The C7–O8 π bond order in OCHCHCHCHCHCHO from density matrices under an energy cap

C₆H₆O₂ is the planar all-trans zigzag O–CH–CH–CH–CH–CH–CH–O, numbered 1 to 8 in that order. Its chain bonds lie in the yz plane at ±30° to +y, with the even atoms towards +z, and all its angles are 120°. Its bonds, and their symmetric copies, are O1–C2 = 1.22, C2–C3 = 1.47, C3–C4 = 1.36, C4–C5 = 1.45 and C–H = 1.09 Å. Ĥ is the Coulomb Hamiltonian of 8 π electrons (50 more are frozen) in 8 orbitals: π₁² π₂² π₃² π₄² of Hartree–Fock (RHF) in cc-pVDZ, and the 4 virtual π combinations closest to the STO-3G space. Its rounded integrals define a finite-basis problem, not the continuum one. Energies are in mEh, with totals counted from E(RHF) = −380.404 Eh. The Fock levels are π₁ −551 (20% each on O1 and O8), π₂ −541 (26% each on O1 and O8), π₃ −465 (26% each on C4 and C5), π₄ −352 (28% each on C3 and C6), π₅ 99 (17% each on C3 and C6), π₆ 213 (22% each on C2 and C7), π₇ 317 (22% each on C2 and C7) and π₈ 381 (21% each on C4 and C5). Percentages are uncertified weights of orbitals on atoms and, below, of vectors in excitations i → a of the RHF determinant (only the largest are listed).

ψ is the lowest of 900 ¹Ag states (in C₂h), and A is the C7–O8 π bond order, ½(u†v + v†u) summed over spin, for their atomic p_x orbitals u and v, averaged over its C₂h images. Operators are projected on these states. Atomic orbitals are the valence STO-3G functions, projected on the active orbitals and Löwdin-orthogonalized. Enclose ⟨A⟩ in ψ by semidefinite programs over the 580 elements of the one- and two-electron density matrices, given the electron number N, the spin S and an upper bound U on the energy. Bounds are rounded outwards. Widths are taken from the printed bounds; other table entries, intermediate steps and diagnostics use unrounded values.

The one-electron matrix of A has the rounded eigenvalues −0.25 (×2), 0 (×4), 0.25 (×2). Filling the unrounded ones from either end with 4 pairs gives A₋ = −1 ≤ A ≤ A₊ = 1. Shell by shell, RHF gives 2×0.1809 (π₁) + 2×0.2227 (π₂) + 2×0.0516 (π₃) − 2×0.0021 (π₄) ≈ 0.906. Every state has ⟨O†O⟩ ≥ 0 for O ~ aa (D), a†a† (Q) and a†a (G), and ⟨O†O + OO†⟩ ≥ 0 for aaa (T1) and a†aa (T2). For O ~ a†a that keep its spin and spatial symmetry, the eigenstate ψ also obeys 12 Brillouin equations ⟨[Ĥ, O]⟩ = 0 (B) and, being the lowest, stability, ⟨[O†, [Ĥ, O]]⟩ ≥ 0 (St). So ⟨A⟩ lies between the extremes of A over all density matrices that pass these tests and have ⟨Ĥ⟩ ≤ U; no gap is needed. With U = −109.33, from full CI, verified dual solutions give these intervals, whose widths are in units of 0.0465, the distance from RHF's 0.9062 to the uncertified true 0.8597:
conditions | largest block | seconds | energy ≥ | ⟨A⟩ | width
D and occupations ≤ 2 | 20 | 0.69 | −2843 | [A₋, A₊] | 43
DQ | 20 | 1.0 | −1269 | [−0.44, 0.97] | 30
DQG | 32 | 2.5 | −115.5 | [0.79, 0.90] | 2.4
DQG + B | 32 | 2.5 | −115.5 | [0.804, 0.887] | 1.8
DQG + T1 + T2 | 256 | 92 | −109.421 | [0.853, 0.866] | 0.28
DQG + T1 + T2 + B | 256 | 100 | −109.421 | [0.8546, 0.8641] | 0.20

B removes 25% of the DQG width. It cannot raise the energy bound, since the relaxed set is closed under orbital rotations. T1 and T2 take the distance from that bound to U from 6.17 to 0.091, for which a square-root law predicts a width of 0.11×√(0.091/6.17) ≈ 0.013; it is 0.013. Keeping occupations between 0 and 2, DQG + B gives [0.77, 0.90] without D, [0.78, 0.89] without Q and [−0.38, 0.93] without G.

On states of this N and S, with the squares O†O sorted by O's spin, the DQG certificates read, with rounded multipliers, A − 0.79 ⪰ 0.00500(U − Ĥ) + squares, whose mean in ψ includes 28% from triplet G, 26% from singlet G and 20% from singlet Q; and 0.90 − A ⪰ 0.00340(U − Ĥ) + squares, whose mean in ψ includes 33% from triplet G, 32% from singlet G and 18% from singlet D. DQG's extreme one-electron density matrices (uncertified) differ most in:
element | of A | at the minimum | in ψ | at the maximum
π₄–π₆ | 0.067 | −0.049 | 0.051 | 0.089
π₃–π₇ | 0.059 | −0.022 | 0.025 | 0.059
π₄–π₈ | 0.042 | −0.030 | 0.004 | 0.040
π₁–π₅ | 0.005 | 0.076 | 0.026 | 0.007
The minimum has |⟨[Ĥ, O]⟩| = 50 for the rotation of π₄ into π₆, and a violated doublet T2 condition, led by a†(π₈) a(π₆) a(π₅). The maximum has |⟨[Ĥ, O]⟩| = 60 for the rotation of π₄ into π₆, and a violated doublet T2 condition, led by a†(π₃) a(π₄) a(π₈).

Looser caps give these intervals, beside the extremes over genuine states under the same cap:
cap U | all ¹Ag states (uncertified) | DQG | DQG + B | DQG + B + St
none | – | [A₋, A₊] | [−0.73, 0.95] | [−0.08, 0.93]
0 (RHF) | [0.56, 0.99] | [0.52, 0.99] | [0.56, 0.93] | [0.56, 0.93]
−99.5 (CISD) | [0.79, 0.91] | [0.75, 0.93] | [0.77, 0.91] | [0.77, 0.91]
−109.33 (full CI) | [0.8585, 0.8609] | [0.79, 0.90] | [0.804, 0.887] | [0.804, 0.887]

With no cap, B and St leave 50% of DQG's interval, and B alone 84%. The RHF value, 0.90617, is first excluded by DQG, and DQG + T1 + T2 + B proves that correlation in this space lowers ⟨A⟩ by 0.0420 to 0.0516.